Building the Kantorovich potential of four atoms on 7 sites of a square lattice

A finite lattice model has four atoms, at most one per site. The sites are A (0,0), B (0,1), C (0,2), D (2,2), E (0,3), F (1,3), G (2,3):

  A
  B
  C   D
  E F G

The soft-core pair energy 200/(1 + r⁶/64) is rounded to w = 197, 178, 100, 68, 22, 16, 12, 6 at squared distances r² = 1, 2, 4, 5, 8, 9, 10, 13. The mean occupations are ρ = A 0.4, B 0.7, C 0.95, D 0.4, E 0.65, F 0.55, G 0.35. A plan is a mixture of configurations (lists of occupied sites) with these means, and V is the least mean repulsion of any plan. No quantum state with these occupations has less.

The pair energies are
    B   C   D   E   F   G
A 197 100  22  16  12   6
B     197  68 100  68  22
C         100 197 178  68
D              68 178 197
E                 197 100
F                     197

Given any potential u on the sites, call a configuration's repulsion minus its sum of u its net energy. If c is the lowest of the 35 net energies, averaging gives V ≥ c + Σ u_i ρ_i. Start from the Fermi–Amaldi potential, 3/4 of Σ_{j≠i} w_ij ρ_j, rounded: u = A 196, B 302, C 351, D 272, E 326, F 367, G 251. The lowest is ADEF, with c = 493 − 196 − 272 − 326 − 367 = −668, so V ≥ −668 + 1233.65 = 565.65.

If every lowest configuration has at most k atoms in a set S, but ρ(S) > k, raising u on S by δ gains δ(ρ(S) − k), until a fuller configuration ties. Each step scans many sets for an S with a large gain. It lists the configurations that are lowest, then one that ties with them soonest and its present net energy.
1. S = BCF has ρ = 2.2 but gets 1 from ADEF. ABFG has 2 there, at 502 − 196 − 302 − 367 − 251 = −614, so δ = 54. Now u = (196, 356, 405, 272, 326, 421, 251), c = −722, V ≥ 630.45.
2. S = BCDEG has ρ = 3.05 but gets 2 from ABFG, ADEF. BCFG has 3 there, at 730 − 356 − 405 − 421 − 251 = −703, so δ = 19. Now u = (196, 375, 424, 291, 345, 421, 270), c = −760, V ≥ 650.4.
3. S = CEF has ρ = 2.15 but gets at most 2 from ABFG, ADEF, BCFG. ACEF has 3 there, at 700 − 196 − 424 − 345 − 421 = −686, so δ = 74. Now u = (196, 375, 498, 291, 419, 495, 270), c = −908, V ≥ 661.5.
4. S = BCE has ρ = 2.3 but gets at most 2 from ACEF, ADEF, BCFG. BCEG has 3 there, at 684 − 375 − 498 − 419 − 270 = −878, so δ = 30. Now u = (196, 405, 528, 291, 449, 495, 270), c = −968, V ≥ 670.5.
5. S = ABC has ρ = 2.05 but gets 2 from ACEF, BCEG, BCFG. ABCF has 3 there, at 752 − 196 − 405 − 528 − 495 = −872, so δ = 96. Now u = (292, 501, 624, 291, 449, 495, 270), c = −1160, V ≥ 675.3.
6. S = BCDEF has ρ = 3.25 but gets 3 from ABCF, ACEF, BCEG, BCFG. BCDE has 4 there, at 730 − 501 − 624 − 291 − 449 = −1135, so δ = 25. Now u = (292, 526, 649, 316, 474, 520, 270), c = −1235, V ≥ 681.55.
7. S = ADG has ρ = 1.15 but gets 1 from ABCF, ACEF, BCDE, BCEG, BCFG. ACDE has 2 there, at 503 − 292 − 649 − 316 − 474 = −1228, so δ = 7. Now u = (299, 526, 649, 323, 474, 520, 277), c = −1242, V ≥ 682.6.
8. S = ABDEFG has ρ = 3.05 but gets 3 from ABCF, ACDE, ACEF, BCDE, BCEG, BCFG. ABEF has 4 there, at 590 − 299 − 526 − 474 − 520 = −1229, so δ = 13. Now u = (312, 539, 649, 336, 487, 533, 290), c = −1281, V ≥ 683.25.

The lowest configurations can now be mixed into ρ, and such a plan attains the bound:
probability | configuration | repulsion | sum of u
0.3 | BCFG | 197 + 68 + 22 + 178 + 68 + 197 = 730 | 2011
0.25 | BCDE | 197 + 68 + 100 + 100 + 197 + 68 = 730 | 2011
0.15 | ACDE | 100 + 22 + 16 + 100 + 197 + 68 = 503 | 1784
0.15 | ACEF | 100 + 16 + 12 + 197 + 178 + 197 = 700 | 1981
0.05 | ABCF | 197 + 100 + 12 + 197 + 68 + 178 = 752 | 2033
0.05 | ABEF | 197 + 16 + 12 + 100 + 68 + 197 = 590 | 1871
0.05 | BCEG | 197 + 100 + 22 + 197 + 68 + 100 = 684 | 1965
Hence V = 0.3·730 + 0.25·730 + 0.15·503 + 0.15·700 + 0.05·752 + 0.05·590 + 0.05·684 = 683.25, which is 138.97 below the mean field, Σ_{i<j} w_ij ρ_i ρ_j ≈ 822.22. Relative to that 138.97, the gap was 85% initially, 24% after step 2, 9.2% after step 4, 1.2% after step 6 and 0.47% after step 7.

Other starting points would have given:
trial potential | u, rounded | lowest | V ≥ | gap
zero | 0, 0, 0, 0, 0, 0, 0 | ADEG | 409 | 197%
the Hartree potential Σ_{j≠i} w_ij ρ_j | 261, 403, 468, 362, 434, 490, 335 | ADEF | 590.75 | 67%
the potential of ρ less the one unit of charge nearest the site (its own first) | 143, 344, 458, 249, 365, 401, 207 | ACDE | 650.95 | 23%